Is there a gap in a four-state chain with the moves 01 ↔ 02 and 13 ↔ 32?

Each site of an infinite chain has the states |0⟩, |1⟩, |2⟩, |3⟩, and H = Σhᵢ, where hᵢ acts on 2 consecutive sites as P₁ + P₂ + P₃, with orthogonal projectors on
P₁: |01⟩ − 2|02⟩
P₂: 3|13⟩ − |32⟩
P₃: |11⟩
Bound Δ, the infimum of the positive spectrum over all finite defects and domain walls between zero-energy states.

All bounds are rounded outwards (lower ones down, upper ones up). The percentage width comes from the printed bounds.

The moves conserve the counts N(1) + N(2) and N(3). Up to period 3, the repeating patterns on which no term acts are 0, 2, 3, 03, 12, 003, 031, 033, 122 and 123.

Upper bounds. H maps a finite defect in such patterns only to other shapes and positions of it, and any positive level among these is at least Δ. A search of thousands of defects for low levels gave these examples:
- …000 222… and …000 1 222… form a closed class, which stays in place. On it 5H = [[4,−2], [−2,1]]. Here there is 1 zero mode, and the next level is 1.
- …000 11 000… and …000 21 000… form a closed class, which stays in place. On it 5H = [[6,−2], [−2,4]]. Here the lowest level is (5 − √5)/5 ≤ 0.5528.
- …222 11 333…, …222 132 333… and …222 322 333… form a closed class, which stays in place. On it 10H = [[19,−3,0], [−3,10,−3], [0,−3,1]]. Here the lowest level is (10 − 3√11)/10 ≤ 0.00501257.

On 3 sites, h₁+h₂ splits the strings on which it acts into connected classes:
001 002 (and 10 more with this spectrum): [[1,−2], [−2,4]]/5, eigenvalues 0, 1
011 021: [[6,−2], [−2,4]]/5, characteristic polynomial 5x² − 10x + 4, eigenvalues (5 − √5)/5, (5 + √5)/5
013 023 032: [[11,−4,−3], [−4,8,0], [−3,0,1]]/10, characteristic polynomial x(50x² − 100x + 41), eigenvalues 0, (10 − 3√2)/10, (10 + 3√2)/10
110 (and 3 more with this spectrum): 1
111: 2
113 132 322: [[19,−3,0], [−3,10,−3], [0,−3,1]]/10, characteristic polynomial (x − 1)(100x² − 200x + 1), eigenvalues (10 − 3√11)/10, 1, (10 + 3√11)/10

Lower bounds. Let εₘ be the least nonzero level of m consecutive terms with open ends. Terms more than 1 apart commute, so their products are ≥ 0, and ‖h‖ ≤ 1. Squaring the block and adding its translates, as Knabe did, then gives Δ ≥ (mεₘ − 1)/(m − 1), which no length below makes positive. More flexibly, a semidefinite program makes Σᵢⱼhᵢhⱼ/(m − |i − j|) − γΣhᵢ/m + Y⊗1 − 1⊗Y ≥ 0 on the block, where Y acts on the excited states of m − 1 terms, within each class of strings that they connect. Over all translates Y cancels and only distant products are missing, so H² ≥ γH and Δ ≥ γ.
m | largest matrix | εₘ ≥ | in the class of | unknowns in Y | γ | seconds
2 | 3 | 0.00501 | 113 | 3 | fails (≈ −0.35) | 0.03
3 | 5 | 0.00501 | 1130 | 28 | fails (≈ −0.016) | 0.06
4 | 7 | 0.00501 | 03113 | 184 | 0.00481 | 1
5 | 10 | 0.00501 | 003113 | 1066 | 0.00501255 | 7

What mattered at m = 5. Each version of that inequality is limited by a worst block state (uncertified), whose products at distance 0, 1, … add up to about the best γ, in units of its energy. With Y = 0 it has 17, 28, 22, 22, 11% of its energy on successive terms (averaged over degenerate states), whereas Y forces equal shares.
version | % of its energy in the leading parts of h | products by distance | γ
Y = 0 | P₂: 55, P₃: 45 | 1.000, −1.244, ≈0, ≈0, ≈0 | none
no products beyond distance 1 | P₂: 50, P₃: 43, P₁: 7 | 1.000, −1.128 | none
full | P₂: 55, P₃: 45 | 1.0000, −0.9950, ≈0, ≈0, ≈0 | 0.00501255

So 0.00501255 ≤ Δ ≤ 0.00501257, a width of under 0.001% of the upper bound.